Thermal magnetization of the spin-½ transverse-field Ising antiferromagnet on the chain at T = 3

The infinite chain has a site at each integer. Bonds join sites that differ by 1. Each site has Pauli matrices X, Y, Z, and H is the sum of XᵢXⱼ over bonds and −2 Zᵢ over sites. Bound ⟨Z₁⟩, where spin 1 is on the site at 0, in any equilibrium state at temperature T = 3 that has all of H's symmetries.

Bounds are rounded outwards (lower ones down, upper ones up), unless marked "about". Gaps come from the printed numbers.

In equilibrium no local operator a can lower the free energy, which gives the energy–entropy balance ⟨a†[H,a]⟩/T ≥ ⟨a†a⟩ ln(⟨a†a⟩/⟨aa†⟩). The right side is convex, and so at least its tangent (1 + t)⟨a†a⟩ − c⟨aa†⟩ whenever c ≥ eᵗ.

Let spins 2, 3 and 4 be those at positions 1, −1 and 2. Then [H, X₁] = −4iY₁ and [H, Z₁] = −2iY₁X₂ − 2iY₁X₃, and so on. Symmetry, with complex conjugation, reduces the averages needed below to m₁ = ⟨Z₁⟩, m₂ = ⟨X₁X₂⟩, m₃ = ⟨Y₁Y₂⟩, m₄ = ⟨Z₁Z₂⟩, m₅ = ⟨Z₁X₂X₃⟩ and m₆ = ⟨X₂X₃⟩. Each inequality is scaled to whole numbers.

For a lower bound:
a = X₂ + iY₂ − X₁ − iY₁ has ⟨a†a⟩ = 4 − 4m₁ − 2m₂ − 2m₃, ⟨aa†⟩ = 4 + 4m₁ − 2m₂ − 2m₃ and ⟨a†[H,a]⟩ = −16 + 20m₁ + 8m₃ − 4m₄ + 4m₅, and with t = −1/2, c = 5/8 gives −58 + 134m₁ − 3m₂ + 29m₃ − 16m₄ + 16m₅ ≥ 0.
a = Z₂ − iX₁Y₂ + iY₁X₂ − Z₁ has ⟨a†a⟩ = 4 − 4m₂ − 4m₃ − 4m₄, ⟨aa†⟩ = 4 + 4m₂ + 4m₃ − 4m₄ and ⟨a†[H,a]⟩ = 8 − 16m₂ − 8m₃ − 8m₄ + 8m₆, and with t = 1, c = 11/4 gives 17 + 41m₂ + 49m₃ − 17m₄ + 8m₆ ≥ 0.
a = X₂ + iY₂ + X₁ + iY₁ has ⟨a†a⟩ = 4 − 4m₁ + 2m₂ + 2m₃, ⟨aa†⟩ = 4 + 4m₁ + 2m₂ + 2m₃ and ⟨a†[H,a]⟩ = −16 + 12m₁ − 16m₂ − 8m₃ + 4m₄ − 4m₅, and with t = −1, c = 3/8 gives −46 + 66m₁ − 55m₂ − 23m₃ + 16m₄ − 16m₅ ≥ 0.
Stationarity, ⟨[H, X₁Y₂]⟩ = 0, gives m₁ + 2m₂ − 2m₃ + m₅ = 0.
Added with weights 4, 10, 13, 154, these make −660 + 1548m₁ − 9m₂ − m₃ − 26m₄ + 10m₅ + 80m₆ ≥ 0. As no m exceeds 1 in size, m₁ ≥ 89/258, about 0.345.

For an upper bound:
a = X₂ − iY₂ − X₁ + iY₁ has ⟨a†a⟩ = 4 + 4m₁ − 2m₂ − 2m₃, ⟨aa†⟩ = 4 − 4m₁ − 2m₂ − 2m₃ and ⟨a†[H,a]⟩ = 16 + 12m₁ − 16m₂ − 8m₃ − 4m₄ − 4m₅, and with t = 3/2, c = 9/2 gives 10 − 18m₁ − 7m₂ − 5m₃ − m₄ − m₅ ≥ 0.
a = X₂ − iY₂ + X₁ − iY₁ has ⟨a†a⟩ = 4 + 4m₁ + 2m₂ + 2m₃, ⟨aa†⟩ = 4 − 4m₁ + 2m₂ + 2m₃ and ⟨a†[H,a]⟩ = 16 + 20m₁ + 8m₃ + 4m₄ + 4m₅, and with t = 2, c = 15/2 gives 70 − 106m₁ + 27m₂ + 35m₃ + 4m₄ + 4m₅ ≥ 0.
Stationarity, ⟨[H, X₁Y₂]⟩ = 0, gives m₁ + 2m₂ − 2m₃ + m₅ = 0.
Added with weights 5, 1, 4, these make 120 − 192m₁ + 2m₃ − m₄ + 3m₅ ≥ 0. As no m exceeds 1 in size, m₁ ≤ 21/32, about 0.656.

Imposing this for every a on k connected sites, at 12 equally spaced t up to ±2.2, with stationarity and positive density matrices on k + 1 sites, is a semidefinite program. Gaps are relative to a 14-site cluster's uncertified 0.55.
k | shapes of k sites | unknown averages | m₁ ≥ | m₁ ≤ | gap | time
1 | 1 | 4 | 0.320 | 0.672 | 64% | 0.3 s
2 | 1 | 12 | 0.474 | 0.598 | 23% | 0.1 s
3 | 1 | 37 | 0.517 | 0.579 | 11% | 0.8 s
4 | 1 | 123 | 0.533 | 0.570 | 6.7% | 39 s

At k = 3, the range is [−0.948, 0.948] without the balance inequalities, [0.517, 0.948] with only the negative t, [0.349, 0.579] with only the positive t, and [0.505, 0.589] with four t up to ±1.8. Leaving out stationarity gives [0.496, 0.588]. At other temperatures, with the t spaced to suit, it is [0.161, 0.167] at T = 12, [0.305, 0.326] at T = 6, [0.714, 0.837] at T = 3/2 and [0.818, 0.934] at T = 3/4.